The hyperfine ground state of an organic radical with 10 nuclei

A spin 1/2, S₁, has H = Σ A S₁·I (model values, MHz) with 3 × ¹H (I = 1/2, A = 6), 2 × ¹⁹F (I = 1/2, A = 5), 4 × ¹⁴N (I = 1, A = 3) and 1 × ¹⁴N (I = 1, A = 2). Bound the lowest energy E₀.

Bounds are rounded outwards (lower ones down, upper ones up), term by term in the sums for δ. Errors come from the printed bounds.

E₀ is at least the sum of the minima of H's parts, and for spins a ≤ b a dot product lies between −a(b+1) and ab. Nucleus by nucleus, E₀ ≥ −3×6×(1/2)×(1/2 + 1) − 2×5×(1/2)×(1/2 + 1) − 4×3×(1/2)×(1 + 1) − 2×(1/2)×(1 + 1) = −35.

Call the groups' total spins S₂ to S₅. A star of bonds has no sign problem, so by Perron–Frobenius the ground state has each at its largest size, K = 3×1/2 = 3/2 for S₂, 2×1/2 = 1 for S₃, 4×1 = 4 for S₄ and 1 for S₅. Lieb–Mattis gives its total spin, S = |3/2 + 1 + 4 + 1 − 1/2| = 7. The collinear state gives E₀ ≤ −(1/2)×(6×3/2 + 5×1 + 3×4 + 2×1) = −14, and group by group E₀ ≥ −6×(1/2)×(3/2 + 1) − 5×(1/2)×(1 + 1) − 3×(1/2)×(4 + 1) − 2×(1/2)×(1 + 1) = −22.

Slice the couplings into nested layers, each with one coupling to a sum of spins S(…):
  S₁·S₂ ≥ −1×(1/2)×(3/2 + 1) = −1.25
  2 S₁·S(2,3) ≥ −2×(1/2)×(5/2 + 1) = −3.5
  S₁·S(2,3,4) ≥ −1×(1/2)×(13/2 + 1) = −3.75
  2 S₁·S(2,3,4,5) ≥ −2×(1/2)×(15/2 + 1) = −8.5
So E₀ ≥ −17.

For spin 1/2 and A > 0 the ground state has every group up and the central spin down, mixed with single flip-flops. Its energy is −ΣAK/2 − δ, where the secular equation reads δ = Σ A²K/(2ΣAK + 2δ − A). Here 2ΣAK = 56 and A²K = 6²×3/2 = 54, 5²×1 = 25, 3²×4 = 36, 2²×1 = 4. The right side falls with δ, so upper and lower bounds alternate, starting from half the largest A:
  δ ≤ 3 gives δ ≥ 54/56 + 25/57 + 36/59 + 4/60 ≥ 0.964 + 0.438 + 0.61 + 0.066 = 2.078
  δ ≥ 2.078 gives δ ≤ 54/54.156 + 25/55.156 + 36/57.156 + 4/58.156 ≤ 0.998 + 0.454 + 0.63 + 0.069 = 2.151
  δ ≤ 2.151 gives δ ≥ 54/54.302 + 25/55.302 + 36/57.302 + 4/58.302 ≥ 0.9944 + 0.452 + 0.6282 + 0.0686 = 2.1432
  δ ≥ 2.1432 gives δ ≤ 54/54.2864 + 25/55.2864 + 36/57.2864 + 4/58.2864 ≤ 0.9948 + 0.4522 + 0.6285 + 0.0687 = 2.1442
So E₀ ≥ −(56/4 + 2.1442) = −16.1442, and E₀ ≤ −16.1432.

From above, couple spins of sizes a and b to c (a ⊗ b → c), step by step. In a coupled state Sᵢ acts as gᵢS(X) (projection theorem), with g = 1 at first. Joining X to Y adds the energy G times the product S(X)·S(Y), where G = Σ A gᵢgⱼ over the bonds between them:
  Align S(2,3,4,5) to 15/2: g = 2/15 for spin 1, 1/5 for spin 3/2 and 8/15 for spin 4.
  S₁ with S(2,3,4,5), 1/2 ⊗ 15/2 → 7: product (56 − 0.75 − 63.75)/2 = −4.25, G = 6×(1/5) + 5×(2/15) + 3×(8/15) + 2×(2/15) = 56/15, energy −238/15.
So E₀ ≤ −238/15, with S = 7.

Diagonalizing 5 states certifies −16.14391 ≤ E₀ ≤ −16.14390 MHz. Measured from the upper end, and relative to the 2.1439 that it gains below the collinear state, the errors are 880% for nuclei, 273% for groups, 40% for layers, 0.014% for δ's lower bound on E₀ and 13% for the coupled state. At total Sᶻ = 7, ⟨Sᶻ⟩ ≈ −0.428 for S₁, 1.466 for S₂, 0.985 for S₃, 3.980 for S₄ and 0.998 for S₅, which add up to it apart from rounding.